Quantum energy of scalar vibrations on the stacked square–octagon lattice with two types of bond at T = 1/10

The infinite stacked square–octagon lattice has sites A, B, C and D in each cell (r₁,r₂,r₃). With a bare letter meaning cell 0, the bonds of type 1 are the translates of A–B, A–C, A–D(0,−1,0), B–C(−1,0,0), B–D and C–D; those of type 2 are the translates of A–A(0,0,1), B–B(0,0,1), C–C(0,0,1) and D–D(0,0,1). Each site has one displacement u, with mass 2 on A and 1 on B, C, D and a pinning energy (1/2)u². Bonds have energy ½κ(u − u′)², with κ = 1 on type 1 and 2 on type 2. With ħ and Boltzmann's constant 1, bound W, the excess of the quantum over the classical mean energy per mode.

Bounds are rounded outwards (lower ones down, upper ones up), and the gaps between them come from the printed numbers.

W is the mean of g = T(y coth y − 1), y = 5√x, over the eigenvalues x = ω² of D, the matrix of force constants with each row divided by the mass of its site. As a sum of 2Tx/(x + ν²) over Matsubara frequencies ν, g(x) has derivatives of alternating sign. The absolute entries of D map the site weights (1, 2, 2, 2) to (9, 29, 29, 29), at most 29/2 times as much, so x ≤ 29/2, and pinning gives x ≥ 1/2.

Site A has two springs of 2 to mass 2 and three springs of 1 to mass 1, so Dᵢᵢ = 4 and (D²)ᵢᵢ = 4² + 2×1 + 3×1/2 = 39/2.
Each of the three sites B, C and D has two springs of 2 to mass 1, one spring of 1 to mass 2 and two springs of 1 to mass 1, so Dᵢᵢ = 8 and (D²)ᵢᵢ = 8² + 2×4 + 1/2 + 2×1 = 149/2.

For k = 0, 1, …, the moments mₖ = ⟨xᵏ⟩ begin 1, 7, 243/4, 1199/2, 51265/8, 288683/4, 13483155/16, 80819123/8. The means of (29/2 − x)xᵏ begin 15/2, 163/4, 2251/8, 18277/8, 331953/16, 3260459/16. Those of (x − 1/2)xᵏ begin 13/2, 229/4, 4553/8, 48867/8, 1103467/16, 12905789/16, and with both factors 37, 261, 34303/16, 78419/4.

A Gauss, Radau or Lobatto rule replaces the spectrum by a few weighted nodes with the same moments up to order K, fixing none, one or both ends of x's range as nodes. The others are the roots of a polynomial that is orthogonal under the weight which vanishes at those ends. The rule integrates a Hermite interpolant of g, whose remainder has one sign, so rules with a node at 1/2 give lower bounds and the others upper bounds.
K = 1: Lobatto gives (15/28) g(1/2) + (13/28) g(29/2) ≈ 0.1362 + 0.8375, so W ≥ 0.973.
   Gauss gives g(7), so W ≤ 1.223.
K = 2: Radau gives (47/216) g(1/2) + (169/216) g(229/26) ≈ 0.055 + 1.083, so W ≥ 1.138.
   Radau gives (225/272) g(163/30) + (47/272) g(29/2) ≈ 0.8814 + 0.3117, so W ≤ 1.194.
K = 3: Lobatto gives (257/1940) g(1/2) + 0.75818 g(261/37) + (241/2204) g(29/2) ≈ 0.03367 + 0.93102 + 0.19726, so W ≥ 1.161.
   Gauss, from the roots of 188x² − 2788x + 8095, gives 0.5601 g(3.962) + 0.43992 g(10.868) ≈ 0.5014 + 0.6811, so W ≤ 1.183.
K = 4: Radau, from the roots of 26992x² − 455810x + 1651277, gives 0.070184 g(1/2) + 0.60419 g(5.2630) + 0.32563 g(11.624) ≈ 0.0178 + 0.6326 + 0.5225, so W ≥ 1.1729.
   Radau, from the roots of 28784x² − 362794x + 891301, gives 0.43485 g(3.3439) + 0.5055 g(9.260) + 0.05965 g(29/2) ≈ 0.3541 + 0.7186 + 0.1076, so W ≤ 1.1803.
K = 5: Lobatto, from the roots of x² − 14.798x + 46.442, gives 0.04848 g(1/2) + 0.51652 g(4.5175) + 0.39462 g(10.281) + 0.04038 g(29/2) ≈ 0.0123 + 0.4973 + 0.5932 + 0.0728, so W ≥ 1.1756.
   Gauss, from the roots of 66914x³ − 1480536x² + 9361253x − 15701152, gives 0.290203 g(2.66569) + 0.48674 g(7.1512) + 0.223057 g(12.3090) ≈ 0.20789 + 0.60214 + 0.36898, so W ≤ 1.1791.

Gaps are relative to the last row's midpoint, W ≈ 1.18, and some odd K are skipped.
K | W ≥ | W ≤ | gap/W
6 | 1.1770 | 1.1786 | 0.14%
7 | 1.17754 | 1.17834 | 0.068%
8 | 1.17788 | 1.17827 | 0.033%
10 | 1.178087 | 1.178186 | 0.0084%
12 | 1.178142 | 1.178169 | 0.0023%
14 | 1.1781564 | 1.1781639 | 0.00064%
16 | 1.1781601 | 1.1781624 | 0.00019%
These rules and 16 exact moments took 0.2 s. The Wigner–Kirkwood series begins 35/6 − 675/8 + 749375/378 − 160203125/3024 ≈ −51073, with growing terms. At K = 8, knowing only x ≤ 29 gives W ≤ 1.17831, and having no ceiling W ≤ 1.17834, which multiply the gap by 1.1 and 1.2. A floor of 0 in place of 1/2 gives W ≥ 1.17739, which multiplies it by 2.3.

Taking diagonal elements on C alone, with moments 1, 8, 149/2, 762, 33167/4, 94212, …, bounds its kinetic energy per coordinate: 0.69012889 ≤ ⟨p²/2m⟩ ≤ 0.69012962, where classically it is 1/20.